Slowest relaxation of a stirred mixture of 3 species

N particles react by
2A ⇌ B + C, k = 2 forward, 1 back
A + B ⇌ 2B, k = 1 forward, 1 back
A + C ⇌ 2B, k = 1 forward, 2 back
A + C ⇌ B + C, k = 1 forward, 1 back
A + C ⇌ 2C, k = 2 forward, 1 back
2B ⇌ B + C, k = 2 forward, 1 back
at rates k·nn′/N, or k·n(n − 1)/N for like reactants. Bound the master equation's least nonzero decay rate Δ, over all compositions, as N → ∞.

All bounds are rounded outwards (lower ones down, upper ones up). The percentage width comes from the printed bounds.

Write dp/dt = −Hp/N. Detailed balance holds at A:B:C = 1:1:2, so H is similar to a sum of positive terms hᵢⱼ, one for each pair of particles. Two particles: H = [[4,0,0,0,−1,0], [0,1,0,−2,0,0], [0,0,4,−4,−1,−2], [0,−1,−1,10,−1,0], [−4,0,−1,−4,3,0], [0,0,−2,0,0,2]] on AA,AB,AC,BB,BC,CC. So a pair term has norm at most 11.179.

Upper bounds. The fractions obey a′ = −4a² − ab − 4ac + 3b² + 3bc + c², b′ = 2a² + ab + 3ac − 7b² − bc, c′ = 2a² + ac + 4b² − 2bc − c². Near an equilibrium, linear observables are eigenfunctions up to an error of order 1/√N, so each nonzero eigenvalue x of the linearized dynamics is at least Δ. Its matrix is minus the Jacobian. For example, by composition A:B:C,
1:1:2 has [[17,−11,−3], [−11,15,−2], [−6,−4,5]]/4, x(4x² − 37x + 67) = 0, so Δ ≤ (37 − 3√33)/8 ≤ 2.4708.

Lower bounds. H² sums products of pair terms that coincide (≥ 0), share one particle (T) or are disjoint (R ≥ 0). If T + tR ≥ κH for n particles and some fixed t, averaging over the n-subsets of N particles gives T + tR(n − 3)/(N − 3) ≥ κH(N − 2)/(n − 2). For large N the left side is at most H², so Δ ≥ κ/(n − 2). For n = 3, κ is the least generalized eigenvalue away from the zero mode. On the class of connected states on which H acts:
AAA,AAB,AAC,ABB,ABC,ACC,BBB,BBC,BCC,CCC: H = [[12,0,0,0,−1,0,0,0,0,0], [0,6,0,−2,0,0,0,−2,0,0], [0,0,12,−4,−1,−2,0,0,−2,0], [0,−2,−2,12,−1,0,−6,0,0,0], [−12,0,−2,−4,8,0,−12,−4,−2,0], [0,0,−4,0,0,10,0,−4,−2,−6], [0,0,0,−2,−1,0,30,−2,0,0], [0,−4,0,0,−2,−2,−12,16,−2,0], [0,0,−4,0,−2,−2,0,−4,8,0], [0,0,0,0,0,−4,0,0,0,6]], T = [[96,0,0,0,−13,0,12,4,2,0], [0,22,0,−14,3,4,24,−30,4,0], [0,0,100,−40,−9,−30,36,16,−20,12], [0,−14,−20,56,−2,2,−174,16,6,0], [−156,12,−18,−8,60,10,−228,−36,−12,0], [0,16,−60,8,10,86,48,−44,−14,−60], [12,8,6,−58,−19,4,618,−64,4,0], [24,−60,16,32,−18,−22,−384,166,−18,6], [24,16,−40,24,−12,−14,48,−36,44,6], [0,0,16,0,0,−40,0,8,4,36]], κ = −0.4562
That proves nothing.

Lower bounds on Δ as n grows. Knabe's version uses only the n-particle gap ε and the pair term's norm, and the other columns are κ/(n − 2):
n | largest matrix | gap ε of H ≥ | Knabe (ε − 11.179)/(n − 2) | t = 0 | t = 1 | t = 100 | seconds
3 | 10 | 3.194 | none | fails (≈ −0.46) | fails (≈ −0.46) | fails (≈ −0.46) | 0.02
4 | 15 | 5.513 | none | 0.399 | 0.695 | 2.34 | 0.03
5 | 21 | 7.973 | none | 0.764 | 1.13 | 2.419 | 0.03
7 | 36 | 13.02 | 0.3682 | 1.12 | 1.56 | 2.447 | 0.04
10 | 66 | 20.57 | 1.17 | 1.36 | 1.86 | 2.458 | 0.04
15 | 136 | 33.02 | 1.68 | 1.52 | 2.08 | 2.4636 | 0.09
25 | 351 | 57.8 | 2.027 | 1.62 | 2.25 | 2.4669 | 0.7

So 2.4669 ≤ Δ ≤ 2.4708, a width of 0.16% of the upper bound. A worst state (uncertified) at n = 25, t = 100 has mean composition 25:25:50%, against 25:25:50% for the best equilibrium above.